An interlayer exciton in a magnetic field

The carriers' planes are d = 0.5 apart, so v = 1/√(r² + 0.25). In excitonic units the relative motion in the continuum plane has H = −½∇² + V, with V = −v + 0.0003125r² for equal masses and zero pseudomomentum in a field B = 0.05. Enclose E, the third level with angular momentum m = 1.

Bounds are rounded outwards (lower ones down, upper ones up), and coefficients so as to lower each tangent and raise the parabola. Gaps and percentages come from the printed numbers.

On radial functions, with measure r dr, H = −½(d²/dr² + (1/r)d/dr) + 0.5/r² + V. Near 0, v ≈ 2 − 4r², and far out v ≈ 1/r − 0.125/r³. Since V ≥ −1/r, the Coulomb level with two nodes, n = 7/2, gives E ≥ −1²/(2·3.5²) = −2/49. V is convex in 1/r, so it lies above its tangent at r = 8.6, 0.0689 − 1.393/r. Hence E ≥ 0.0689 − 1.393²/(2·3.5²) ≥ −0.0104. V is concave in r², so it lies below the parabola −0.1152 + 0.0005396r² that touches at r = 13. Its frequency is ω = √0.0010792, so E ≤ −0.1152 + 6ω ≤ 0.082.

Some values, each from the unrounded v:
r | r·v | V | tangent | parabola
0.3 | 0.514 | −1.71 | −4.57 | −0.115
1 | 0.894 | −0.894 | −1.32 | −0.115
3 | 0.986 | −0.326 | −0.395 | −0.110
6 | 0.997 | −0.155 | −0.163 | −0.0958
9 | 0.998 | −0.0856 | −0.0859 | −0.0715
10 | 0.999 | −0.0686 | −0.0704 | −0.0612
20 | 1.00 | 0.0750 | −7.50e-4 | 0.101
30 | 1.00 | 0.248 | 0.0225 | 0.370
60 | 1.00 | 1.11 | 0.0457 | 1.83

Temple's E ≥ ⟨H⟩ − variance/(ρ − ⟨H⟩) needs a floor ρ under all but three levels of m = 1. The tangent at r = 11, with n = 9/2, gives 0.1132 − 1.829²/(2·4.5²) ≥ 0.0306. Counting nodes in a staircase below V gives ρ = 0.0874.

Lehmann's and Ritz's bounds from r (1 + αr)exp(−αr), with a geometric sequence of α chosen afresh in each row. The moments (uncertified) are Ritz's, and the variance is that of the mixture with the highest Temple bound. Gaps are relative to the last ⟨v⟩.
functions | first α | ratio | ⟨r⟩ | ⟨v⟩ | variance | lower | upper | gap/⟨v⟩ | seconds, given the α
3 | 0.39 | 1.2 | 13.0 | 0.119 | 6.6e-4 | 0.020 | 0.033 | 0.098 | 0.01
4 | 0.3 | 1.2 | 12.1 | 0.125 | 5.0e-4 | 0.0216 | 0.0291 | 0.057 | 0.01
5 | 0.5 | 1.2 | 11.3 | 0.136 | 2.0e-4 | 0.0253 | 0.0281 | 0.021 | 0.02
7 | 0.3 | 1.2 | 11.5 | 0.132 | 1.7e-5 | 0.02707 | 0.02734 | 0.0020 | 0.02
10 | 0.4 | 1.2 | 11.5 | 0.132 | 1.3e-5 | 0.02720 | 0.02731 | 8.3e-4 | 0.03
14 | 0.3 | 1.2 | 11.5 | 0.132 | 1.5e-6 | 0.027257 | 0.027279 | 1.7e-4 | 0.04
19 | 0.1 | 1.2 | 11.5 | 0.132 | 1.2e-7 | 0.0272750 | 0.0272768 | 1.4e-5 | 0.04

So 0.0272750 ≤ E ≤ 0.0272768. Half of the variance comes from r < 18 with three functions, and from r < 12 with 19. Relative to ⟨v⟩, the earlier lower bounds fall short of the best upper one by 52% (Coulomb) and 29% (tangent).

Varying d:
d | tangent | parabola | lower | upper
0.175 | −0.0105 | 0.0819 | 0.02328 | 0.02331
0.35 | −0.0105 | 0.0819 | 0.02528 | 0.02531
0.5 | −0.0104 | 0.082 | 0.02727 | 0.02728
0.7 | −0.0102 | 0.082 | 0.02995 | 0.02998
1.4 | −0.0092 | 0.0823 | 0.03870 | 0.03873